Is there a gap in a chain that penalizes one entangled pair state?

Each site of an infinite chain has the states |0⟩, |1⟩, |2⟩, and H = Σhᵢ, where hᵢ acts on 2 consecutive sites as P₁ + P₂, with orthogonal projectors on
P₁: |01⟩ − 2|10⟩ − 3|22⟩
P₂: the span of |00⟩, |21⟩
Bound Δ, the infimum of the positive spectrum over all finite defects and domain walls between zero-energy states.

All bounds are rounded outwards (lower ones down, upper ones up). The percentage width comes from the printed bounds, as does the percentage after “at least”, which is rounded down.

The moves conserve the count 2N(1) + N(2). Up to period 3, the repeating patterns on which no term acts are 1 and 02.

Upper bounds. H maps a finite defect in such patterns only to other shapes and positions of it, and any positive level among these is at least Δ (z is the Bloch phase per step, tried at ±1). A search of hundreds of defects for low levels gave these examples:
- …111 0 111… and …111 22 111… form a closed class, which travels in steps of 1. On it 14H = [[5−2z−2z⁻¹,6−3z⁻¹], [6−3z,23]]. At z = 1 the lowest level is (12 − √130)/14 ≤ 0.04274.
- …0202 2 2020…, …2020 1 0202…, …2020 01 2020… and …0202 10 0202… form a closed class, which travels in steps of 2. On it 14H = [[18,6−3z⁻¹,−3,6], [6−3z,5,−2,−2z], [−3,−2,15,0], [6,−2z⁻¹,0,32]]. At z = −1 the lowest level is at most 0.0255357, a root of 196x⁴ − 980x³ + 1517x² − 743x + 18.

On 3 sites, h₁+h₂ splits the strings on which it acts into connected classes:
000: 2
001 010 022 100 220: [[15,−2,−3,0,0], [−2,5,6,−2,−3], [−3,6,9,0,0], [0,−2,0,18,6], [0,−3,0,6,9]]/14, characteristic polynomial x(98x⁴ − 392x³ + 551x² − 318x + 63), eigenvalues 0, 0.441, 0.744, 1.26, 1.56
002 (and 5 more with this spectrum): 1
011 101 110 122 221: [[1,−2,0,0,−3], [−2,5,−2,−3,6], [0,−2,4,6,0], [0,−3,6,9,0], [−3,6,0,0,23]]/14, characteristic polynomial x²(x − 1)(98x² − 196x + 33), eigenvalues 0 (×2), (14 − √130)/14, 1, (14 + √130)/14
012 102 201 210 222: [[1,−2,0,0,−3], [−2,4,0,0,6], [0,0,1,−2,−3], [0,0,−2,18,6], [−3,6,−3,6,18]]/14, characteristic polynomial x²(x − 1)(196x² − 392x + 59), eigenvalues 0 (×2), (14 − √137)/14, 1, (14 + √137)/14

Lower bounds. Let εₘ be the least nonzero level of m consecutive terms with open ends. Terms more than 1 apart commute, so their products are ≥ 0, and ‖h‖ ≤ 1. Squaring the block and adding its translates, as Knabe did, then gives Δ ≥ (mεₘ − 1)/(m − 1), which no length below makes positive. More flexibly, a semidefinite program makes Σᵢⱼhᵢhⱼ/(m − |i − j|) − γΣhᵢ/m + Y⊗1 − 1⊗Y ≥ 0 on the block, where Y acts on the excited states of m − 1 terms, within each class of strings that they connect. Over all translates Y cancels and only distant products are missing, so H² ≥ γH and Δ ≥ γ.
m | largest matrix | εₘ ≥ | in the class of | unknowns in Y | γ | seconds
2 | 5 | 0.1639 | 012 | 3 | fails (≈ −0.66) | 0.03
3 | 15 | 0.0277 | 0011 | 29 | fails (≈ −0.16) | 0.07
4 | 29 | 0.0273 | 00011 | 245 | fails (≈ −0.011) | 0.2
5 | 87 | 0.0277 | 000111 | 1751 | 0.0255355 | 3
6 | 181 | 0.0277 | 0001120 | – | not run | 0.3

What mattered at m = 5. Each version of that inequality is limited by a worst block state (uncertified), whose products at distance 0, 1, … add up to about the best γ, in units of its energy. With Y = 0 it has <1, 1, 23, 55, 21% of its energy on successive terms, whereas Y forces equal shares.
version | % of its energy in the leading parts of h | products by distance | γ
Y = 0 | P₁: 68, P₂: 32 | 1.000, −1.310, 0.135, 0.002, 0.0001 | none
no products beyond distance 1 | P₁: 65, P₂: 35 | 1.000, −1.175 | none
full | P₁: 90, P₂: 10 | 1.0000, −1.0491, 0.0746, ≈0, ≈0 | 0.0255355

So 0.0255355 ≤ Δ ≤ 0.0255357, a width of under 0.001% of the upper bound. The level ε₆ exceeds Δ by at least 8.4%.